A two-electron Si quantum dot in a magnetic field

Two electrons move in a continuous plane with ħω₀ = 5 meV of parabolic confinement and a perpendicular field of 5 T. Si is modelled by one band with m* = 0.19, dielectric constant 11.7 and |g*| = 2, taking 1 hartree = 27211.4 meV and μ_B = 0.057884 meV/T as exact. Is the ground state a singlet or a triplet?

Bounds on ε, on energies and on the fields at which levels change order are rounded outwards (lower ones down, upper ones up). Percentages come from the printed bounds.

In meV, ½ħω_c = 0.057884 × 5/0.19 = 1.5233, ħω = √(5² + 1.5233²) = 5.2269, and the effective hartree is 27211.4 × 0.19/11.7² = 37.769. So the relative motion is p² + r²/4 + λ/r with λ = √(37.769/5.2269) = 2.6881. If λ/r raises its lowest level of angular momentum m by ε, the energy is 5.2269(2 + m + ε) − 1.5233m, less 2 × 0.057884 × 5 = 0.5788 for the triplets of odd m. Only m ≥ 0 can win.

In the free state, Bazley gives ε ≥ min(λ/⟨r⟩, 2), and first order ε ≤ λ⟨r⟩/(2m + 1). The tangent 1/r ≥ 3/2a − r²/2a³ leaves an oscillator.
m | ⟨r⟩ | Bazley | a | tangent | first order
0 | √(π/2) | 2.000 | 2 | 2.0161 + 1(√0.3280 − 1), so 1.588 | 3.370
1 | (3/2)√(π/2) | 1.429 | 2.3 | 1.7531 + 2(√0.5581 − 1), so 1.247 | 1.685
2 | (15/8)√(π/2) | 1.143 | 2.7 | 1.4934 + 3(√0.7269 − 1), so 1.051 | 1.264

Now let f be that state times n powers of r. Rayleigh–Ritz gives upper bounds, and the inner projection λ/r ≥ λ|g⟩⟨g|r|g⟩⁻¹⟨g|, on the functions g = (free Hamiltonian − energy)f, gives lower ones.
m | at λ = 0 | simple bounds | n = 8
0 | 10.454 | [20.907, 28.069] | [21.64332, 21.64333]
1 | 13.579 | [21.047, 22.386] | [21.38225, 21.38226]
2 | 17.861 | [23.835, 24.468] | [24.08650, 24.08651]
The tangent at a = 3 puts m = 3 above 25.814 even with the Zeeman term, and rises by about 3.2 for each further m. So the ground state is the m = 1 triplet, with the m = 0 singlet 0.26106 to 0.26108 meV higher. Of the listed m, the simple bounds would leave m = 0 and 1 open.

The first five m have these energies at other fields, where a higher m may lie lower.
B (T) | ħω | λ | m = 0 | m = 1 | m = 2 | m = 3 | m = 4
0 | √(25 + 0²) = 5.000 | 2.748 | [20.878, 20.879] | [22.614, 22.615] | [26.081, 26.082] | [30.187, 30.188] | [34.590, 34.591]
1.25 | √(25 + 0.38082²) = 5.0145 | 2.744 | [20.927, 20.928] | [22.144, 22.145] | [25.387, 25.388] | [28.980, 28.981] | [33.161, 33.162]
2.5 | √(25 + 0.7616²) = 5.058 | 2.733 | [21.073, 21.074] | [21.785, 21.786] | [24.825, 24.826] | [27.932, 27.933] | [31.917, 31.918]
7.5 | √(25 + 2.285²) = 5.497 | 2.621 | [22.548, 22.549] | [21.362, 21.363] | [23.812, 23.813] | [25.211, 25.212] | [28.663, 28.664]
10 | √(25 + 3.047²) = 5.855 | 2.540 | [23.735, 23.736] | [21.667, 21.668] | [23.935, 23.936] | [24.606, 24.607] | [27.921, 27.922]
15 | √(25 + 4.570²) = 6.774 | 2.361 | [26.734, 26.735] | [23.012, 23.013] | [25.089, 25.090] | [24.490, 24.491] | [27.725, 27.726]

These selected pairs of levels provably change order:
m | n | between (T) | width/upper end | time
0 and 1 | 2 | 3.70 and 6.10 | 39% | 0.43 s
0 and 1 | 3 | 4.3160 and 4.3173 | 0.030% | 0.26 s
0 and 1 | 4 | 4.31652 and 4.31655 | 0.00069% | 0.26 s
1 and 3 | 8 | 21.93534 and 21.93535 | 4.6×10⁻⁵% | 0.26 s